¹³⁶Xe in the g7/2–d5/2–d3/2–h11/2–s1/2 shell model with a surface delta force

¹³⁶Xe is modelled as four protons outside an inert ¹³²Sn core, in the finite basis of the orbits 0g7/2, 1d5/2, 1d3/2, 0h11/2 and 2s1/2 at ε = 0, 1, 2.4, 2.8 and 3 MeV. They interact only through the surface delta force −4πA δ(Ω₁₂), with all radial integrals set to 1 and A = 0.12 MeV. Bound the ground-state energy E, the lowest of 2,894 levels.

Bounds are rounded outwards (lower ones down, upper ones up). Gaps come from the printed numbers.

Some diagonal elements of the interaction V, in MeV:
g7/2–g7/2, J = 0, 2, 4, 6: −0.48, −0.11, −0.06, −0.03
g7/2–d5/2, J = 1…6: 0, −0.03, 0, −0.06, 0, −0.17
g7/2–d3/2, J = 2…5: −0.25, 0, −0.08, 0
d5/2–d5/2, J = 0, 2, 4: −0.36, −0.08, −0.03
d5/2–d3/2, J = 1…4: 0, −0.04, 0, −0.14
d3/2–d3/2, J = 0, 2: −0.24, −0.05
Between J = 0 pairs in g7/2, d5/2, d3/2, h11/2, s1/2, V ≈ [−0.48, −0.42, −0.34, −0.59, −0.24; −0.42, −0.36, −0.29, −0.51, −0.21; −0.34, −0.29, −0.24, −0.42, −0.17; −0.59, −0.51, −0.42, −0.72, −0.29; −0.24, −0.21, −0.17, −0.29, −0.12].

Average over all determinants of (g7/2)⁴. Pair counts times means of the unrounded V are 6·(−0.069) for g7/2–g7/2. With Σε = 0, this centroid gives E ≤ −0.41.

H is the sum over 6 pairs of V + (ε₁ + ε₂)/3, whose lowest eigenvalues are at least −1.117 (J = 0⁺), −0.302 (J = 2⁺), −0.117 (J = 4⁺) and −0.053 (J = 6⁺). So E ≥ 6·(−1.117) ≥ −6.71. By Yang's bound one pair state holds at most 4·30/(2·32) = 15/8 pairs, so filling the multiplets gives E ≥ (15/8)·(−1.117) + (33/8)·(−0.302) ≥ −3.35.

Minimizing ⟨H⟩ over two-body density matrices that obey necessary conditions gives a lower bound. Coupled to good angular momentum, the matrix has 160 entries. D, Q and G require ⟨O†O⟩ ≥ 0 for O = aa, a†a† and a†a, and T1 and T2 require ⟨O†O + OO†⟩ ≥ 0 for a†a†a† and a†a†a, in blocks labelled by the rank and parity of O. Where a row's optimum clearly violates a block not yet imposed, one is named.
conditions | blocks, largest size | E ≥ | gap | violated eigenvalue | time
D | 17, 9 | −6.6992 | 584% | G(1⁺): −0.62 | 60 ms
DQ | 34, 9 | −6.6992 | 584% | G(1⁺): −0.62 | 0.1 s
DG | 37, 14 | −1.3501 | 2.2% | T2(1/2⁺): −0.0029 | 0.2 s
DQG | 54, 14 | −1.3501 | 2.2% | T2(1/2⁺): −0.0029 | 0.3 s
+T1 | 81, 37 | −1.3501 | 2.2% | T2(1/2⁺): −0.0029 | 1 s
+T2 | 112, 118 | −1.3353 | 0.62% | – | 17 s
From above, Hartree–Fock (0.3 s) gives −0.5909, seniority 0 (14 states, 20 ms) gives −1.3209 and diagonalization in the better parity sector (1,504 states, 50 ms) gives −1.3296. So −1.3353 ≤ E ≤ −1.3296 MeV, with the lower bound from the +T2 row, whose own certificate isn't printed. Gaps to that upper bound are shares of 0.9196 MeV, the trial state's gain below the centroid.

In the trial state, the DQG certificate's squares make up its gap of 0.0205 MeV (D 66%, G 34%). Of its 20 G blocks, these matter most. Listed, from unrounded values, are the lowest eigenvalue at the DQ optimum, the MeV lost if the block is dropped, its squares' value in the trial state, and the main transitions in its leading square.
block | eigenvalue | loss | value | transitions
(1⁺) | −0.62 | 0.17 | 0.001 | 96% h11/2→h11/2
(5⁺) | −0.62 | 0.13 | 0.001 | 95% h11/2→h11/2, 4% g7/2→g7/2
(3⁺) | −0.62 | 0.12 | 0.002 | 88% h11/2→h11/2, 5% g7/2→g7/2
(2⁻) | −0.20 | 0.011 | <0.001 | 99% h11/2→g7/2

The orbits' occupations (uncertified), and the number of pairs in the fullest J = 0 state, with I the total spin:
optimum | g7/2 | d5/2 | d3/2 | h11/2 | s1/2 | pairs | ⟨I²⟩
DQ | 2.47 | 0.73 | 0.21 | 0.52 | 0.08 | 6.00 | −129.2
DQG | 3.71 | 0.18 | 0.03 | 0.06 | 0.01 | 1.55 | 0.0
+T1 | 3.71 | 0.18 | 0.03 | 0.06 | 0.01 | 1.55 | 0.0
+T2 | 3.72 | 0.18 | 0.03 | 0.06 | 0.01 | 1.56 | 0.03
Hartree–Fock | 3.99 | 0.004 | 0.005 | 0 | <0.001 | 0.50 | 12.0
seniority 0 | 3.72 | 0.18 | 0.03 | 0.06 | 0.01 | 1.57 | 0
diagonalization | 3.72 | 0.18 | 0.03 | 0.06 | 0.01 | 1.56 | 0.0

With ⟨H⟩ ≤ −1.32 added, the last rung proves that the lowest state has, on average, 3.59 to 3.83 nucleons in g7/2, 0.09 to 0.30 in d5/2, 0.00 to 0.06 in d3/2, 0.02 to 0.11 in h11/2 and 0.00 to 0.03 in s1/2. So g7/2 holds at least 0.17 fewer than the 4 of simple filling.